A ground-state bootstrap for a spin-½ chain with XYY, YYX, YY, X and Z terms

Each site n ∈ ℤ has a spin ½, with Pauli matrices Xₙ, Yₙ, Zₙ, and

H = Σₙ [XₙYₙ₊₁Yₙ₊₂ + YₙYₙ₊₁Xₙ₊₂ + YₙYₙ₊₁ − 0.5 Xₙ − 2 Zₙ].

Without a trial state, bound ⟨YₙYₙ₊₁Xₙ₊₂⟩ and the energy per site, e, in every translation-invariant ground state.

Bounds are rounded outwards (lower ones down, upper ones up). Widths and percentages come from the printed bounds.

A ground state is stationary and no local operator A can lower its energy, so ⟨[H, A]⟩ = 0 and ⟨A†[H, A]⟩ ≥ 0. Here

[H, Xₙ] = 2i(−2Yₙ − Yₙ₋₁Zₙ − ZₙYₙ₊₁ − Xₙ₋₂Yₙ₋₁Zₙ − Xₙ₋₁ZₙYₙ₊₁ − Yₙ₋₁ZₙXₙ₊₁ − ZₙYₙ₊₁Xₙ₊₂),
[H, Yₙ] = 2i(2Xₙ − 0.5Zₙ + Yₙ₋₂Yₙ₋₁Zₙ + ZₙYₙ₊₁Yₙ₊₂),
[H, Zₙ] = 2i(0.5Yₙ + Yₙ₋₁Xₙ + XₙYₙ₊₁ + Xₙ₋₂Yₙ₋₁Xₙ − Yₙ₋₂Yₙ₋₁Yₙ + Xₙ₋₁XₙYₙ₊₁ + Yₙ₋₁XₙXₙ₊₁ + XₙYₙ₊₁Xₙ₊₂ − YₙYₙ₊₁Yₙ₊₂).

A semidefinite program over locally translation-invariant density matrices on four spins gives only ⟨YₙYₙ₊₁Xₙ₊₂⟩ ≤ 0.708. Each line adds one equation, or the real part of one inequality, rescaled and with its strings translated to the origin. It was picked for its gain and brevity, from up to 12 violated ones tried at that step. Its value at the previous optimum and the program's new bound follow.
- A = X₁Z₂ + 2iY₁Z₂: ⟨9X₁ + 20Z₁ − 20Y₁Y₂ − 4Z₁X₂ − 22X₁Y₂Y₃ − 34Y₁Y₂X₃ + 8Z₁Y₂Y₃ + 8Z₁X₂Y₃Y₄ + 8Z₁Y₂Y₃X₄⟩ ≥ 16 (was −24.04), and now ⟨YₙYₙ₊₁Xₙ₊₂⟩ ≤ 0.349.
- A = 2X₂ + 2iY₂ − Z₂: ⟨13X₁ + 34Z₁ − 4Y₁Y₂ − 30X₁Y₂Y₃ − 30Y₁Y₂X₃ − 4Y₁Y₂Z₃ − 4Z₁Y₂Y₃⟩ ≥ 36 (was 11.61), and now ⟨YₙYₙ₊₁Xₙ₊₂⟩ ≤ 0.080.
- A = X₁Y₂: ⟨2Z₁ − 4X₁X₂ + 3X₁Z₂ + 4Y₁Y₂ + 2Z₁X₃ + 2Y₁Z₂Y₃ + 2X₁Y₂Z₃Y₄ − 2X₁Z₂Y₃Y₄⟩ = 0 (was 0.95), and now ⟨YₙYₙ₊₁Xₙ₊₂⟩ ≤ 0.074.
- A = Y₁: ⟨4X₁ − Z₁ + 2Y₁Y₂Z₃ + 2Z₁Y₂Y₃⟩ = 0 (was −0.47), and now ⟨YₙYₙ₊₁Xₙ₊₂⟩ ≤ 0.070.

Starting afresh from e ≤ 2.484:
- A = 2X₁Y₂ + iY₁Y₂: ⟨3X₁ + 20Z₁ − 8Y₁Y₂ − 2Z₁X₂ − 8Z₁Z₂ − 14X₁Y₂Y₃ − 6Y₁Y₂X₃ + 4Z₁X₂Y₃Y₄⟩ ≥ 8 (was −31.81), and now e ≤ 0.171.
- A = 2X₂ + 2iY₂ + Z₁X₂: ⟨5X₁ + 20Z₁ − 20Y₁Y₂ + 16Z₁Z₂ − 26X₁Y₂Y₃ + 8Y₁X₂Y₃ − 30Y₁Y₂X₃ − 8Z₁Y₂Y₃ − 8Z₁Y₂Y₃X₄⟩ ≥ 32 (was −17.63), and now e ≤ −0.632.
- A = X₁ + iY₁: ⟨X₁ + 8Z₁ − 4Y₁Y₂ − 6X₁Y₂Y₃ − 6Y₁Y₂X₃⟩ ≥ 8 (was 4.66), and now e ≤ −1.259.
The short conditions tried left ⟨YₙYₙ₊₁Xₙ₊₂⟩ ≥ −0.708 almost or wholly unchanged.

The state may be averaged over complex conjugation and over the Pauli strings that commute with H, which settles many equations. With the remaining ones that fit the window (for single strings A within it), and the inequalities of all A on k adjacent spins, the bounds are as follows. Widths are those of e, relative to the estimate |e| ≈ 2.57276 from the trial state below.

spins | k | equations | ⟨YₙYₙ₊₁Xₙ₊₂⟩ | e | width / |e| | time
3 | 1 | 1 | −1 to 0.087 | −2.990 to −1.164 | 71% | 0.06 s
4 | 2 | 5 | −0.631 to −0.120 | −2.615 to −1.806 | 31% | 0.1 s
5 | 3 | 22 | −0.327 to −0.278 | −2.57726 to −2.439 | 5.4% | 2 s
6 | 3 | 94 | −0.311 to −0.286 | −2.577 to −2.487 | 3.5% | 29 s

A matrix-product state of bond dimension 32 has ⟨YₙYₙ₊₁Xₙ₊₂⟩ = −0.3002 and proves e ≤ −2.57276. On five spins:

conditions | ⟨YₙYₙ₊₁Xₙ₊₂⟩
equations only | −0.524 to 0.529
equations, k = 1 | −0.415 to −0.076
equations, k = 2 | −0.386 to −0.183
equations, k = 3 | −0.327 to −0.278
e ≤ −2.57276 only | −0.337 to −0.278
equations, k = 3, e ≤ −2.57276 | −0.311 to −0.298

On five spins positivity alone gives e ≥ −2.57785, and commutators raise that to −2.57726, closing about 12% of its gap to −2.57276. Without a trial state, the best bounds are −0.311 ≤ ⟨YₙYₙ₊₁Xₙ₊₂⟩ ≤ −0.286 and −2.577 ≤ e ≤ −2.487. They come from the first table's row for six spins. The programs' certificates are not printed.